How a potential on C4 polarizes the rest of 4-thiouracil

4-Thiouracil, C₄H₄N₂OS, is the planar ring NH–C(O)–NH–C(S)–CH–CH, numbered 1 to 6 in that order, with O7 on C2 and S8 on C4. The ring atoms lie on a circle in the yz plane, with z pointing from its centre to N1 and numbers increasing from +z towards +y, and outside bonds are radial. It has N1–C2 = 1.39, C2–N3 = 1.39, N3–C4 = 1.38, C4–C5 = 1.45, C5–C6 = 1.36, C6–N1 = 1.37, C2–O7 = 1.22, C4–S8 = 1.66, N–H = 1.01 and C–H = 1.09 Å. Ĥ is the Coulomb Hamiltonian of 10 π electrons (56 more are frozen) in 8 orbitals: π₁² π₂² π₃² π₄² π₅² of Hartree–Fock (RHF) in cc-pVDZ, and the 3 virtual π combinations closest to the STO-3G space. Its rounded integrals define a finite-basis problem, not the continuum one. Energies are in Eh, with totals counted from E(RHF) = −735.142 Eh. The Fock levels are π₁ −0.666 (28% on C2), π₂ −0.538 (37% each on N1 and N3), π₃ −0.516 (40% on O7), π₄ −0.391, π₅ −0.322 (58% on S8), π₆ 0.137 (35% on C4), π₇ 0.228 (44% on C2) and π₈ 0.359 (23% on C5). Percentages are uncertified weights of orbitals on atoms and, below, of vectors in excitations i → a of the RHF determinant (only the largest are listed).

ψ is the lowest of 1176 ¹A′ states (in Cs), with energy E₀. Let O_b be the number of π electrons on atom b, in Löwdin-orthogonalized projections of the valence STO-3G functions. Adding −εO_a to Ĥ, where a is C4, changes ⟨O_b⟩ by εR_b to first order. Bound R_b, first when b is C2. Bounds are rounded outwards. Widths are taken from the printed bounds; other table entries, intermediate steps and diagnostics use unrounded values.

As an exception, the self-response's ratio to the uncoupled one comes from the printed numbers. Its range is rounded outwards.

R_b = 2⟨f|K⁻¹|g⟩, where K = Ĥ − E₀, and f and g are the parts of O_aψ and O_bψ orthogonal to ψ. An untimed diagonalization, then verified, supplies ψ and the gap in K ⪰ Δ for each symmetry in which f has a part:
symmetry | states | lowest state | Δ | f consists of | ‖f‖ | ‖g‖ | ⟨f, g⟩
¹A′ | 1175 | 79% π₅ → π₆ | 0.250 | 17% π₂ → π₆ and 17% π₃ → π₆ | 0.627 | 0.6371 | 0.0021

For any x and y, with residuals r = f − Kx and s = g − Ky, J = ⟨f, y⟩ + ⟨x, s⟩ is off by ⟨r|K⁻¹|s⟩. As ‖2K⁻¹ − 1/Δ‖ ≤ 1/Δ, R_b lies in 2J + (⟨r, s⟩ ± ‖r‖‖s‖)/Δ (Barnsley–Robinson). With x = y = 0 this is (0.002092 ± 0.6270×0.6371)/0.250 ≈ [−1.59, 1.61]. Taking x = f/ω, with f's mean excitation energy ω = 0.506, and y likewise, gives 0.0158 + (0.003267 ± 0.1732×0.1315)/0.250 ≈ [−0.07, 0.12]. Later rows make J stationary in larger spaces: the span of O_cψ over all atoms c, or excitations of the determinant. Widths are relative to the uncertified R_b = 0.0193.
x and y | dimension | ms | 2J | centre shift | ± | R_b | relative width | R_a
x = y = 0 | 0 | 16 | 0 | 0.008 | 1.598 | [−1.59, 1.61] | 16600% | [0.00, 3.15]
x ∝ f, y ∝ g | 1 | 19 | 0.016 | 0.013 | 0.091 | [−0.07, 0.12] | 984% | [1.55, 1.80]
span of all O_cψ | 7 | 19 | 0.006 | 0.016 | 0.071 | [−0.05, 0.10] | 777% | [1.61, 1.78]
singles | 15 | 43 | 0.008 | 0.012 | 0.654 | [−0.64, 0.68] | 6840% | [1.31, 2.75]
up to doubles | 135 | 44 | 0.009 | 0.018 | 0.47 | [−0.45, 0.50] | 4920% | [1.46, 2.58]
up to triples | 465 | 39 | 0.015 | 0.015 | 0.062 | [−0.04, 0.10] | 725% | [1.65, 1.81]
up to quadruples | 900 | 82 | 0.0188 | 0.0019 | 0.014 | [0.006, 0.035] | 150% | [1.674, 1.710]
up to quintuples | 1125 | 110 | 0.01919 | 0.00068 | 0.00101 | [0.0188, 0.0209] | 11% | [1.6784, 1.6809]

The 7 vectors made from the correlated ψ give an interval 6.3 times narrower than the 135 excitations of the determinant.

For all atoms, beside the uncertified sum over uncoupled RHF orbitals:
b | bonds from C4 | ⟨f, g⟩ | uncoupled | x ∝ f, y ∝ g | span of all O_cψ | up to quintuples | first of all the trial spaces to fix the sign
C4 | 0 | 0.3931 | 1.363 | [1.55, 1.80] | [1.61, 1.78] | [1.6784, 1.6809] | x ∝ f, y ∝ g
N3 | 1 | −0.1041 | −0.215 | [−0.47, −0.25] | [−0.42, −0.25] | [−0.3241, −0.3219] | x ∝ f, y ∝ g
C5 | 1 | −0.0788 | −0.162 | [−0.38, −0.17] | [−0.35, −0.20] | [−0.27358, −0.27259] | x ∝ f, y ∝ g
S8 | 1 | −0.2155 | −0.923 | [−1.34, −1.05] | [−1.30, −1.11] | [−1.2009, −1.1968] | x ∝ f, y ∝ g
C2 | 2 | 0.0021 | 0.005 | [−0.07, 0.12] | [−0.05, 0.10] | [0.0188, 0.0209] | up to quadruples
C6 | 2 | 0.0061 | −0.028 | [−0.03, 0.19] | [0.01, 0.17] | [0.0873, 0.0888] | span of all O_cψ
N1 | 3 | −0.0060 | −0.035 | [−0.16, 0.04] | [−0.13, 0.03] | [−0.0471, −0.0452] | up to quadruples
O7 | 3 | 0.0032 | −0.005 | [−0.07, 0.15] | [−0.01, 0.12] | [0.0522, 0.0548] | up to quadruples

Alternation of the sign with the number of bonds provably fails at O7. The uncoupled estimate has the wrong sign at C6 and O7. By the best bounds on R_a, the self-response is 1.23 to 1.24 times the uncoupled one.